Ternary alloy on the honeycomb bilayer: how to share the energy among clusters

The infinite honeycomb bilayer consists of the integer points (x, y, z) with z = 0 or 1 and x − y not divisible by 3, with metric R² = x² + xy + y² + z². Each site holds an atom X, Y or Z. An X or Y has the energy −μ, and a pair of them has V, labelled by its symmetry class and species. Z has no energy.

class | R² | example | pairs per site
1 | 1 | (1,0,0) to (0,1,0), Δz = 0 | 3/2
1′ | 1 | (1,0,0) to (1,0,1), Δz = ±1 | 1/2

Bound the ground-state energy per site, E₀, for (V₁_XX, V₁_YY, V₁_XY, V₁′_XX, V₁′_YY, V₁′_XY, μ_X, μ_Y) = (5, 3, 4, −1, 5, −5, 9, 7), (3, 1, 2, 3, 2, 1, 5, 5) and (3, 1, −2, 1, 1, 3, 4, 3).

With θ and P the fractions of sites and of ordered pairs that hold those species, the energy per site is E = (3/2)V₁_XX P₁_XX + (3/2)V₁_YY P₁_YY + 3V₁_XY P₁_XY + (1/2)V₁′_XX P₁′_XX + (1/2)V₁′_YY P₁′_YY + V₁′_XY P₁′_XY − μ_X θ_X − μ_Y θ_Y. If a cluster's energy ε averages to E over its symmetry images, then E₀ ≥ min ε. Equal shares divide each coefficient by the number of such terms in the cluster. Optimized shares, from a linear program, move weight between terms that are congruent under the lattice's symmetries. Consistent marginals also allow differences of congruent products that are not in H, which average to zero too. Every bound is checked exactly on all states. The clusters need not be nested, and a site's letter also stands for its value.

sites | cluster | terms in θ_X, θ_Y, P₁_XX, P₁_YY, P₁_XY, P₁′_XX, P₁′_YY, P₁′_XY | states up to symmetry
4 | a (1,0,0), b (0,1,0), c (1,0,1), d (0,1,1) | 4, 4, 2, 2, 4, 2, 2, 4 | 27
5 | a (1,−1,0), b (1,0,0), c (2,0,0), d (0,1,0), e (1,0,1) | 5, 5, 3, 3, 6, 1, 1, 2 | 90
6 | a (1,0,0), b (2,0,0), c (0,1,0), d (1,0,1), e (2,0,1), f (0,1,1) | 6, 6, 4, 4, 8, 3, 3, 6 | 216
8 | a (1,−1,0), b (1,0,0), c (2,0,0), d (0,1,0), e (1,−1,1), f (1,0,1), g (2,0,1), k (0,1,1) | 8, 8, 6, 6, 12, 4, 4, 8 | 771

The 4-site cluster can be checked by hand. The table below lists its states up to symmetry, with their sums of the terms in θ_X, θ_Y, P₁_XX, P₁_YY, P₁_XY, P₁′_XX, P₁′_YY, P₁′_XY, and their energies.
For (5, 3, 4, −1, 5, −5, 9, 7), equal shares for (θ_X, θ_Y, P₁_XX, P₁_YY, P₁_XY, P₁′_XX, P₁′_YY, P₁′_XY) are (−9/4, −7/4, 15/4, 9/4, 3, −1/4, 5/4, −5/4), which gives ε₁ ≥ −21/4.
For (3, 1, 2, 3, 2, 1, 5, 5), equal shares are (−5/4, −5/4, 9/4, 3/4, 3/2, 3/4, 1/2, 1/4), which gives ε₂ ≥ −11/4.
For (3, 1, −2, 1, 1, 3, 4, 3), equal shares are (−1, −3/4, 9/4, 3/4, −3/2, 1/4, 1/4, 3/4), which gives ε₃ ≥ −6.

abcd | sums of its terms | 4ε₁ | 4ε₂ | 4ε₃
ZZZZ | 0, 0, 0, 0, 0, 0, 0, 0 | 0 | 0 | 0
ZZZX | 1, 0, 0, 0, 0, 0, 0, 0 | −9 | −5 | −4
ZZZY | 0, 1, 0, 0, 0, 0, 0, 0 | −7 | −5 | −3
ZZXX | 2, 0, 1, 0, 0, 0, 0, 0 | −3 | −1 | 1
ZZXY | 1, 1, 0, 0, 1, 0, 0, 0 | −4 | −4 | −13
ZZYY | 0, 2, 0, 1, 0, 0, 0, 0 | −5 | −7 | −3
ZXZX | 2, 0, 0, 0, 0, 1, 0, 0 | −19 | −7 | −7
ZXZY | 1, 1, 0, 0, 0, 0, 0, 1 | −21 | −9 | −4
ZXXZ | 2, 0, 0, 0, 0, 0, 0, 0 | −18 | −10 | −8
ZXXX | 3, 0, 1, 0, 0, 1, 0, 0 | −13 | −3 | −2
ZXXY | 2, 1, 0, 0, 1, 0, 0, 1 | −18 | −8 | −14
ZXYZ | 1, 1, 0, 0, 0, 0, 0, 0 | −16 | −10 | −7
ZXYX | 2, 1, 0, 0, 1, 1, 0, 0 | −14 | −6 | −16
ZXYY | 1, 2, 0, 1, 0, 0, 0, 1 | −19 | −11 | −4
ZYZY | 0, 2, 0, 0, 0, 0, 1, 0 | −9 | −8 | −5
ZYXX | 2, 1, 1, 0, 0, 0, 0, 1 | −15 | −5 | 1
ZYXY | 1, 2, 0, 0, 1, 0, 1, 0 | −6 | −7 | −15
ZYYZ | 0, 2, 0, 0, 0, 0, 0, 0 | −14 | −10 | −6
ZYYX | 1, 2, 0, 0, 1, 0, 0, 1 | −16 | −8 | −13
ZYYY | 0, 3, 0, 1, 0, 0, 1, 0 | −7 | −10 | −5
XXXX | 4, 0, 2, 0, 0, 2, 0, 0 | −8 | 4 | 4
XXXY | 3, 1, 1, 0, 1, 1, 0, 1 | −13 | −1 | −8
XXYY | 2, 2, 1, 1, 0, 0, 0, 2 | −18 | −6 | 4
XYXY | 2, 2, 0, 0, 2, 1, 1, 0 | −4 | −3 | −24
XYYX | 2, 2, 0, 0, 2, 0, 0, 2 | −18 | −6 | −20
XYYY | 1, 3, 0, 1, 1, 0, 1, 1 | −9 | −8 | −12
YYYY | 0, 4, 0, 2, 0, 0, 2, 0 | 0 | −10 | −4

For (5, 3, 4, −1, 5, −5, 9, 7), take species Y at (0,1,1); species X at (0,1,0); otherwise species Z, with periods (1,1,0), (−1,2,0) (4-site cell). Its moments (θ_X, θ_Y, P₁_XX, P₁_YY, P₁_XY, P₁′_XX, P₁′_YY, P₁′_XY) are (1/4, 1/4, 0, 0, 0, 0, 0, 1/4), so E₀ ≤ −21/4. The table gives a lowest state of each cluster under equal shares, and its lower bounds. Gaps, in brackets, are relative to the ordering energy (a uniformly random configuration’s energy minus this one’s), −3 + 21/4 = 9/4. An entry “same” repeats the bound to its left.

sites | lowest state | equal | optimized | marginals
4 | ZXZY | −21/4 | same | same
5 | XZXXX | −36/5 (87%) | −11/2 (11%) | −21/4
6 | ZXXZYY | −7 (78%) | −21/4 | same
8 | XZXXYZYY | −63/8 (117%) | −21/4 | same

So E₀ = −21/4. On 5 sites equal shares pick XZXXX, which, averaged over the cluster's symmetries, gives ⟨bˣ⟩ = 0 but ⟨eˣ⟩ = 1 (aˣ is 1 if a holds X, and otherwise 0), although these are congruent. On 5 sites optimized shares still allow ZXZZY (1/3), XZXXZ (1/3) and YYYYX (1/3), which give ⟨aʸeˣ⟩ = 1/3 but ⟨aˣeʸ⟩ = 0.

For (3, 1, 2, 3, 2, 1, 5, 5), take species X at (1,0,1); species Z at (0,1,1); otherwise species Y, with periods (1,1,0), (−1,2,0) (4-site cell). Its moments are (1/4, 1/2, 0, 1/2, 0, 0, 0, 1/4), so E₀ ≤ −11/4. Gaps, in brackets, are relative to the ordering energy, −29/18 + 11/4 = 41/36. Consistent marginals gain nothing over optimized shares on these clusters.

sites | lowest state | equal | optimized
4 | ZXYY | −11/4 | same
5 | XZXXX | −4 (110%) | −11/4
6 | ZXXYYY | −37/12 (29%) | −11/4
8 | XZXXYZYY | −27/8 (55%) | −11/4

So E₀ = −11/4.

For (3, 1, −2, 1, 1, 3, 4, 3), take species Y where x − y ≡ 1 mod 3; otherwise species X (4-site cell). Its moments are (1/2, 1/2, 0, 0, 1/2, 1/2, 1/2, 0), so E₀ ≤ −6. Gaps, in brackets, are relative to the ordering energy, −17/9 + 6 = 37/9. Consistent marginals gain nothing over optimized shares on these clusters.

sites | lowest state | equal | optimized
4 | XYXY | −6 | same
5 | XYXXY | −61/10 (2.4%) | −6
6 | YXXYXX | −37/6 (4.1%) | −6
8 | XYXXXYXX | −25/4 (6.1%) | −6

So E₀ = −6. On 5 sites equal shares pick XYXXY, which gives ⟨aˣbʸ⟩ = 1 but ⟨aʸbˣ⟩ = 0.

The linear programs for the two largest clusters took 0.09 s on 6 sites and 0.3 s on 8 sites.